A two-dimensional exciton near a dielectric interface in a magnetic field

At the distance d = 0.25 begins a medium with 1/9 times the permittivity, so v = 1/r + 0.8/√(r² + 0.25). In excitonic units the relative motion in the continuum plane has H = −½∇² + V, with V = −v + 0.005r² for equal masses and zero pseudomomentum in a field B = 0.2. Enclose E, the lowest level with angular momentum m = 2.

Bounds are rounded outwards (lower ones down, upper ones up), and coefficients so as to lower each tangent and raise the parabola. Gaps and percentages come from the printed numbers.

On radial functions, with measure r dr, H = −½(d²/dr² + (1/r)d/dr) + 2/r² + V. Near 0, v ≈ 1/r + 1.6, and far out v ≈ 1.8/r − 0.1/r³. Since V ≥ −1.8/r, the Coulomb level with no nodes, n = 5/2, gives E ≥ −1.8²/(2·2.5²) = −162/625. V is convex in 1/r, so it lies above its tangent at r = 3, 0.1278 − 2.038/r. Hence E ≥ 0.1278 − 2.038²/(2·2.5²) ≥ −0.2045. V is concave in r², so it lies below the parabola −0.688 + 0.02001r² that touches at r = 3.9. Its frequency is ω = √0.04002, so E ≤ −0.688 + 3ω ≤ −0.087.

The positive function ψ = r² (r + 40)^(104) exp(−3.24r) has
  Hψ/ψ = V − 5.2488 + 1.6/r + 343.46/(r + 40) − 5356/(r + 40)².
Interval arithmetic shows that this exceeds −0.179 everywhere, so by Barta's theorem E does too.
Some values, each from the unrounded v:
r | r·v | V | tangent | parabola | Hψ/ψ
0.1 | 1.16 | −11.6 | −20.3 | −0.688 | 4.42
0.3 | 1.41 | −4.70 | −6.67 | −0.686 | 0.604
0.9 | 1.70 | −1.88 | −2.14 | −0.672 | −0.159
2 | 1.78 | −0.868 | −0.891 | −0.608 | −0.176
3 | 1.79 | −0.551 | −0.552 | −0.508 | −0.176
5 | 1.80 | −0.234 | −0.280 | −0.188 | −0.175
9 | 1.80 | 0.205 | −0.0986 | 0.933 | −0.0872
20 | 1.80 | 1.91 | 0.0259 | 7.32 | 0.978

Temple's E ≥ ⟨H⟩ − variance/(ρ − ⟨H⟩) needs a floor ρ under all but one level of m = 2. The tangent at r = 4.5, with n = 7/2, gives 0.3015 − 2.697²/(2·3.5²) ≥ 0.0046. That is used as ρ. The trial φ = r² (1 + 0.7r)exp(−1.1r) has Hφ = r² (1.39 − 0.4235r)exp(−1.1r) + (V + 1/r)φ, so ⟨H⟩ ≈ 0.3850501 − 0.6231418 + 0.0640053 = −0.1740864, the first term being kinetic, with variance 5.98e-4. Subtracting 5.98e-4/0.179 gives E ≥ −0.1775.

Lehmann's and Ritz's bounds from r² (1 + (α − 0.4)r)exp(−αr), with a geometric sequence of α chosen afresh in each row. The moments (uncertified) are Ritz's, and the variance is that of the mixture with the highest Temple bound. Gaps are relative to the last ⟨v⟩.
functions | first α | ratio | ⟨r⟩ | ⟨v⟩ | variance | lower | upper | gap/⟨v⟩ | seconds, given the α
1 | 1.1 | – | 3.34 | 0.623 | 6.0e-4 | −0.1775 | −0.1740 | 0.0058 | 0.008
2 | 0.75 | 1.3 | 3.45 | 0.598 | 2.7e-4 | −0.1763 | −0.1748 | 0.0025 | 0.01
3 | 1.2 | 1.2 | 3.43 | 0.603 | 5.4e-5 | −0.17534 | −0.17502 | 5.3e-4 | 0.01
5 | 1 | 1.2 | 3.42 | 0.604 | 7.7e-6 | −0.175162 | −0.175122 | 6.6e-5 | 0.02
8 | 0.5 | 1.2 | 3.43 | 0.604 | 5.1e-7 | −0.1751287 | −0.1751259 | 4.6e-6 | 0.02
12 | 0.7 | 1.2 | 3.43 | 0.604 | 9.1e-9 | −0.175126177 | −0.175126127 | 8.3e-8 | 0.03

So −0.175126177 ≤ E ≤ −0.175126127. Half of the variance comes from r < 2.5 with one function, and from r < 6.4 with 12. Relative to ⟨v⟩, the earlier lower bounds fall short of the best upper one by 14% (Coulomb), 4.9% (tangent) and 0.64% (Barta).

Varying B:
B | tangent | parabola | lower | upper
0.07 | −0.2498 | −0.1646 | −0.24274 | −0.24273
0.14 | −0.2297 | −0.1287 | −0.21157 | −0.21156
0.2 | −0.2045 | −0.087 | −0.17513 | −0.17512
0.28 | −0.1635 | −0.023 | −0.11733 | −0.11731
0.56 | 0.022 | 0.243 | 0.13179 | 0.13184